Ising model on the honeycomb bilayer, with J₁, J₁′, W and h

The infinite honeycomb bilayer consists of the integer points (x, y, z) with z = 0 or 1 and x − y not divisible by 3, with metric R² = x² + xy + y² + z². Each site has a spin σ = ±1, and H = Σ J σᵢσⱼ + Σ W σᵢσⱼσₖ − Σ h σᵢ, counting each pair once, with couplings labelled by symmetry class. W acts on every image of the triangle (1,0,0), (2,0,0), (0,1,0) (3 per site).

class | R² | example | pairs per site
1 | 1 | (1,0,0) to (0,1,0), Δz = 0 | 3/2
1′ | 1 | (1,0,0) to (1,0,1), Δz = ±1 | 1/2

Bound the ground-state energy per site, E₀, for (J₁, J₁′, W, h) = (3, 3, 1, 20), (5, −3, 1, 20) and (6, −4, 1, 16).

With spatial averages M = ⟨σ⟩, C = ⟨σᵢσⱼ⟩ and T = ⟨σᵢσⱼσₖ⟩, the energy per site is E = (3/2)J₁C₁ + (1/2)J₁′C₁′ + 3WT − hM. An inequality that holds in every state of a small cluster can be averaged over all the cluster's symmetry images. That makes it a linear constraint on these moments in any configuration, periodic or not. Below, a, b, c, … are the values on a cluster's sites, in order, and brackets give the classes of their pairs. Each step adds a constraint that the last optimum violates, and minimizes E again. The steps were picked from a wider search, with the final certificate known.

For (3, 3, 1, 20), E = −20M + (9/2)C₁ + (3/2)C₁′ + 3T. Term by term, E ≥ −29 at the moments (M, C₁, C₁′, T) = (1, −1, −1, −1).
On the pair a (1,0,0), b (0,1,0) [in class 1], L₁ = ⟨(1−a)(1−b)⟩ = 1 − 2M + C₁ ≥ 0. It was −2 at the last optimum; now linear programming gives E ≥ −20 at (1, 1, −1, −1).
On (1,0,0), (1,0,1) [in class 1′], L₂ = ⟨(1−a)(1−b)⟩ = 1 − 2M + C₁′ ≥ 0. It was −2; now E ≥ −17 at (1, 1, 1, −1).
On the triangle a (1,0,0), b (2,0,0), c (0,1,0), add these lines, whose means follow the arrows:
  −(b + c) → −2M
  −(ab + ac) → −2C₁
  2abc → 2T
Over 2³ states the least sum is −2, so L₃ = 1 − M − C₁ + T ≥ 0. It was −2; now E ≥ −35/3 at (1/3, −1/3, −1/3, −1).
On the centred triangle a (1,−1,0), b (1,0,0), c (2,0,0), d (0,1,0), add:
  −b → −M
  abc + abd + bcd → 3T
Over 2⁴ states the least sum is −2, so L₄ = 2 − M + 3T ≥ 0. It was −4/3; now E ≥ −23/2 at (1/2, 0, 0, −1/2).
The certificate is E + 23/2 = (57/8)L₁ + (3/2)L₂ + (21/8)L₃ + (1/8)L₄, in which no term is negative. From above, a search of periodic cells suggests σ = −1 only at (0,1,0), (2,1,0), (1,0,1), (1,2,1), with periods (2,2,0), (−2,4,0) (16-site cell). Per cell 12 of 24 and 4 of 8 pairs are antiparallel, which matches the optimum, so E₀ = −23/2.
Relative to the ordering energy (a uniformly random configuration’s energy minus this one’s), 23/2, the gap went 152%, 74%, 48%, 1.4%, 0, and dropping one constraint reopens it to 109% (L₁), 22% (L₂), 30% (L₃) or 1.4% (L₄). For general couplings the multipliers are (3J₁ − 3J₁′ − 3W + 3h)/8 on L₁, J₁′/2 on L₂, (3h − 9J₁ − 3J₁′ − 3W)/8 on L₃ and (3J₁ + J₁′ + 9W − h)/8 on L₄. Varying W alone, the proof holds for 8/9 ≤ W ≤ 8. Below 8/9 the structure is beaten by σ = +1 everywhere, with moments (1, 1, 1, 1). Above 8 it is beaten by σ = −1 only where x − y − z ≡ 0, 4, 8 mod 9 (12-site cell), with moments (1/3, −1/3, −1/3, −5/9).

For (5, −3, 1, 20), E = −20M + (15/2)C₁ − (3/2)C₁′ + 3T. With L₁ to L₄, E ≥ −13 at (1/2, 0, 1, −1/2).
The certificate is E + 13 = 9L₁ + (3/2)L₃ + (1/2)L₄ + (3/2)(1 − C₁′). Take σ = −1 only at (0,1,0), (2,1,0), (0,1,1), (2,1,1), with periods (2,2,0), (−2,4,0) (16-site cell). Per cell 12 of 24 and 0 of 8 pairs are antiparallel, which matches the optimum, so E₀ = −13.
Relative to the ordering energy, 13, dropping one constraint reopens the gap to 131% (L₁), 15% (L₃) or 5.1% (L₄). The simpler choice of σ = +1 everywhere has moments (1, 1, 1, 1), so the certificate's nonzero term is L₄ = 4, and it lies (1/2)·4 = 2 above the lower bound.

For (6, −4, 1, 16), E = −16M + 9C₁ − 2C₁′ + 3T. With L₁ to L₄, E ≥ −13 at (0, −1, 1, −2/3).
On the sites of L₃, add:
  b + c → 2M
  ab + ac → 2C₁
  2abc → 2T
Over 2³ states the least sum is −2, so L₅ = 1 + M + C₁ + T ≥ 0. It was −2/3; now E ≥ −62/5 at (1/5, −3/5, 1, −3/5).
On a cluster of 10 sites, optimized weights (not listed), checked on all 2¹⁰ states, give L₆ = 7 + 3M + 5C₁ + 9T ≥ 0. It was −4/5; now E ≥ −49/4 at (1/4, −1/2, 1, −7/12).
The certificate is E + 49/4 = (129/16)L₁ + (7/16)L₄ + (3/16)L₆ + 2(1 − C₁′). Take σ = −1 only where 2x − 5y ≡ 1, 2, 5, 13, 16, 17 mod 24 (32-site cell). Per cell 36 of 48 and 0 of 16 pairs are antiparallel, which matches the optimum, so E₀ = −49/4.
Relative to the ordering energy, 49/4, the gap went 6.1%, 1.2%, 0, and dropping one constraint reopens it to 129% (L₁), 2.9% (L₄) or 1.2% (L₆). As C₁ = −1/2 + (3/8)L₁ − (3/8)L₄ + (1/8)L₆, any configuration within ε of E₀ has −1/2 − (6/7)ε ≤ C₁ ≤ −1/2 + (2/3)ε.

The searches whose results were kept took 0.4 s.